Bosons at fillings 1, 2 and 6 of the lowest Landau level, above a metal gate and a contact force

Spinless bosons on the infinite plane are confined to the lowest Landau level, with ν particles per flux quantum. Lengths are in magnetic lengths. A metal plane at distance 1.5 gives each charge an opposite image. The pair potential is v(r) = 5 × (1/r − 1/√(r² + 9)), with transform v̂(k) = 5 × 2π(1 − exp(−3k))/k. A contact force adds the pseudopotential V₀ = 1. We bound ε, the least interaction energy per particle less the uniform mean field, in this projected model.

Bounds are rounded outwards: lower ones and their terms down, and upper ones (the trial states' energies) up. Gaps and percentages come from the printed numbers.

The guiding centres Rⱼ have a structure factor s = ⟨|Σⱼ exp(ik·Rⱼ)|²⟩/N ≥ 0, averaged over angles and without the mean density's peak. Write x = k² and [f] = ∫s f exp(−x/2) dx. A particle has on average aₘ = 2ν − 2(−1)ᵐ + [Lₘ] ≥ 0 partners of relative angular momentum m, with Laguerre's Lₘ(x). The statistics make aₘ = 0 for odd m. With U = 1 + v̂/(4π), ε = ε₀ + [U]/2, where ε₀ = −½∫U exp(−x/2) dx = −3.372, rounded down. Since s ≥ 0, any W ≤ U has [W] ≤ [U]. A certificate is a W whose moment the constraints bound from below. Interval arithmetic proves each inequality for all x > 0.

ν = 1.
W = −0.447L₁ + 0.084L₃ + 0.051L₄ + 0.019L₅ = −0.293 − 0.104x + 0.748x²/2 − 0.478x³/6 + 0.146x⁴/24 − 0.019x⁵/120 ≤ U

x | 0.5 | 1 | 2 | 4 | 6.5 | 10 | 14
U | 4.112 | 3.376 | 2.742 | 2.247 | 1.980 | 1.791 | 1.668
W | −0.261 | −0.097 | 0.450 | 1.572 | 1.976 | 1.400 | 1.492

So [W] = 0.79 + 0.586ν + 0.051a₄, and ε ≥ −3.372 + 0.688 = −2.684.

ν = 2.
W = −0.35L₁ + 0.05L₃ = −0.3 + 0.2x + 0.15x²/2 − 0.05x³/6 ≤ U

x | 0.5 | 1 | 2 | 4 | 7.4 | 10 | 15
U | 4.112 | 3.376 | 2.742 | 2.247 | 1.919 | 1.791 | 1.645
W | −0.182 | −0.033 | 0.333 | 1.167 | 1.910 | 0.867 | −8.550

So [W] = 0.6 + 0.6ν, and ε ≥ −3.372 + 0.900 = −2.472.

ν = 6. Use the same certificate.

So [W] = 0.6 + 0.6ν, and ε ≥ −3.372 + 2.100 = −1.272.

From above, a condensate with one vortex in each cell of area 2π has ε = νΣU(G²) exp(−G²/2), over nonzero reciprocal vectors. The triangular lattice's first shells, of six each, have G² = 4π/√3 times 1, 3 and 4, where U = 1.928, 1.536 and 1.464. The table sums all shells, unrounded.

State | ν = 1 | ν = 2 | ν = 6
triangular vortex lattice | 0.31 | 0.62 | 1.85
square vortex lattice | 0.36 | 0.72 | 2.15

Optimized lower bounds follow, first from the pair constraints up to a given m, and last with one group of them left out.

Constraints | ν = 1 | ν = 2 | ν = 6 | Time
s ≥ 0 alone | −3.38 | −3.38 | −3.38 | –
m ≤ 1 | −3.38 | −3.38 | −3.38 | 0.01 s
m ≤ 3 | −2.77 | −2.47 | −1.27 | 0.03 s
m ≤ 5 | −2.69 | −2.39 | −1.17 | 0.03 s
m ≤ 7 | −2.69 | −2.39 | −1.17 | 0.04 s
m ≤ 11 | −2.67 | −2.37 | −1.15 | 0.04 s
m ≤ 15 | −2.67 | −2.37 | −1.14 | 0.07 s
m ≤ 19 | −2.67 | −2.37 | −1.14 | 0.08 s
m ≤ 19 without the statistics' zeros | −3.38 | −3.38 | −3.38 | –
m ≤ 19 without aₘ ≥ 0 | −2.76 | −2.45 | −1.22 | –

With gaps relative to |ε₀|:
At ν = 1, −2.67 ≤ ε ≤ 0.31 (88%).
At ν = 2, −2.37 ≤ ε ≤ 0.62 (89%).
At ν = 6, −1.14 ≤ ε ≤ 1.85 (89%).

The first amplitudes at the relaxations' optima are uncertified, and 0 means under 0.0005.

m | 0 | 2 | 4 | 6
pseudopotential Vₘ | 4.01 | 0.530 | 0.251 | 0.153
ν = 1: aₘ with pair constraints | 0.72 | 7.38 | 0 | 4.36
in the best trial state | 2.32 | 6.13 | 0 | 8.57
ν = 2: aₘ with pair constraints | 3.03 | 13.55 | 0 | 12.36
in the best trial state | 4.64 | 12.26 | 0 | 17.14
ν = 6: aₘ with pair constraints | 12.30 | 38.12 | 0 | 46.07
in the best trial state | 13.92 | 36.79 | 0 | 51.43